Is there a gap in a qubit chain with the move 101 ↔ 110?

Each site of an infinite chain has the states |0⟩, |1⟩, and H = Σhᵢ, where hᵢ acts on 3 consecutive sites as 3P₁ + P₂, with orthogonal projectors on
P₁: 3|101⟩ − |110⟩
P₂: the span of |010⟩, |100⟩, |111⟩
Bound Δ, the infimum of the positive spectrum over all finite defects and domain walls between zero-energy states.

All bounds are rounded outwards (lower ones down, upper ones up). The percentage width comes from the printed bounds, as does the percentage after “at least”, which is rounded down.

The moves conserve the count N(1). Up to period 3, the repeating pattern on which no term acts is 0.

Upper bounds. H maps a finite defect in such patterns only to other shapes and positions of it, and any positive level among these is at least Δ. A search of hundreds of defects for low levels gave these examples:
- …000 10011 000… and …000 100101 000… form a closed class, which stays in place. On it 10H = [[33,−9], [−9,77]]. Here the lowest level is (55 − √565)/10 ≤ 3.124.
- …000 1 000… cannot move. On it H = 2.
- …000 11 000… and …000 101 000… form a closed class, which stays in place. On it 10H = [[13,−9], [−9,57]]. Here the lowest level is (35 − √565)/10 ≤ 1.12303.

On 4 sites, h₁+h₂ splits the strings on which it acts into connected classes:
0010 (and 3 more with this spectrum): 1
0100 (and 1 more with this spectrum): 2
0101 0110: [[37,−9], [−9,3]]/10, characteristic polynomial 10x² − 40x + 3, eigenvalues (20 − √370)/10, (20 + √370)/10
1010 1100: [[37,−9], [−9,13]]/10, eigenvalues 1, 4
1011 1101 1110: [[27,−9,0], [−9,30,−9], [0,−9,13]]/10, characteristic polynomial 100x³ − 700x² + 1389x − 729, eigenvalues 0.833, 2.22, 3.95

On 5 sites, h₁+h₂+h₃ has these classes:
00010 (and 4 more with this spectrum): 1
00100 (and 4 more with this spectrum): 2
00101 00110: [[37,−9], [−9,3]]/10, characteristic polynomial 10x² − 40x + 3, eigenvalues (20 − √370)/10, (20 + √370)/10
01010 01100 (and 1 more with this spectrum): [[47,−9], [−9,13]]/10, characteristic polynomial 10x² − 60x + 53, eigenvalues (30 − √370)/10, (30 + √370)/10
01011 01101 01110: [[37,−9,0], [−9,30,−9], [0,−9,13]]/10, characteristic polynomial 100x³ − 800x² + 1819x − 1038, eigenvalues 0.863, 2.73, 4.41
10101 10110 11001 11010 11100: [[64,−9,−9,0,0], [−9,30,0,−9,0], [−9,0,13,0,0], [0,−9,0,40,−9], [0,0,0,−9,23]]/10, eigenvalues 1.13, 1.76, 2.61, 4.71, …
10111 11011 11101 11110: [[37,−9,0,0], [−9,30,−9,0], [0,−9,40,−9], [0,0,−9,23]]/10, characteristic polynomial (x − 4)(50x³ − 450x² + 1204x − 993), eigenvalues 1.71, 2.35, 4, 4.94
11111: 3

A short certificate, checked exactly, is M = 0.8{h₁,h₂} + 0.2{h₂,h₃} + {h₁,h₃} + ΣᵢΣ_P aᵢ(P) g(P) Pᵢ ≥ 0, where h = Σg(P) P:
projector | g | a₁, a₂, a₃ | g − Σa
P₁ | 3 | 1.1, 0.7, 0.47 | 0.73
P₂ | 1 | 0.01, 0.25, 0.01 | 0.73
The anticommutators have total weight 1 at each distance up to 2, as in H², and farther terms commute and have products ≥ 0. So the translates of M add up to at most H² − 0.73H, and Δ ≥ 0.73.

Lower bounds. Let εₘ be the least nonzero level of m consecutive terms with open ends. Terms more than 2 apart commute, so their products are ≥ 0, and ‖h‖ ≤ 3. Squaring the block and adding its translates, as Knabe did, then gives Δ ≥ (mεₘ − 2² × 3)/(m − 2), which no length below makes positive. More flexibly, a semidefinite program makes Σᵢⱼhᵢhⱼ/(m − |i − j|) − γΣhᵢ/m + Y⊗1 − 1⊗Y ≥ 0 on the block, where Y acts on the excited states of m − 1 terms, within each class of strings that they connect. Over all translates Y cancels and only distant products are missing, so H² ≥ γH and Δ ≥ γ.
m | largest matrix | εₘ ≥ | in the class of | unknowns in Y | γ | seconds
3 | 5 | 0.0764 | 00101 | 18 | 1.00 | 0.08
4 | 9 | 0.0764 | 000101 | 51 | 1.12302 | 0.1
5 | 14 | 0.0764 | 0000101 | – | not run | 0.04
6 | 28 | 0.0764 | 00000101 | – | not run | 0.07
7 | 48 | 0.0764 | 000000101 | – | not run | 0.1
8 | 90 | 0.0764 | 0000000101 | – | not run | 0.2
9 | 165 | 0.0764 | 00000000101 | – | not run | 0.4

What mattered at m = 4. Each version of that inequality is limited by a worst block state (uncertified), whose products at distance 0, 1, … add up to about the best γ, in units of its energy. With Y = 0 it has ≈0, ≈0, 71, 29% of its energy on successive terms, whereas Y forces equal shares.
version | % of its energy in the leading parts of h | products by distance | γ
Y = 0 | P₂: 71, P₁: 29 | 1.585, −1.993, ≈0, ≈0 | none
no products beyond distance 2 | P₂: 97, P₁: 3 | 1.068, 0.026, −0.042 | 1.051
full | P₂: 96, P₁: 4 | 1.087, 0.028, −0.058, 0.066 | 1.12302

So 1.12302 ≤ Δ ≤ 1.12303, a width of under 0.001% of the upper bound. The level ε₉ ≤ 0.0765, with ≈0, ≈0, ≈0, ≈0, ≈0, ≈0, ≈0, 76, 24% of its energy on successive terms, lies at least 93% below Δ: the ends put it inside the bulk gap.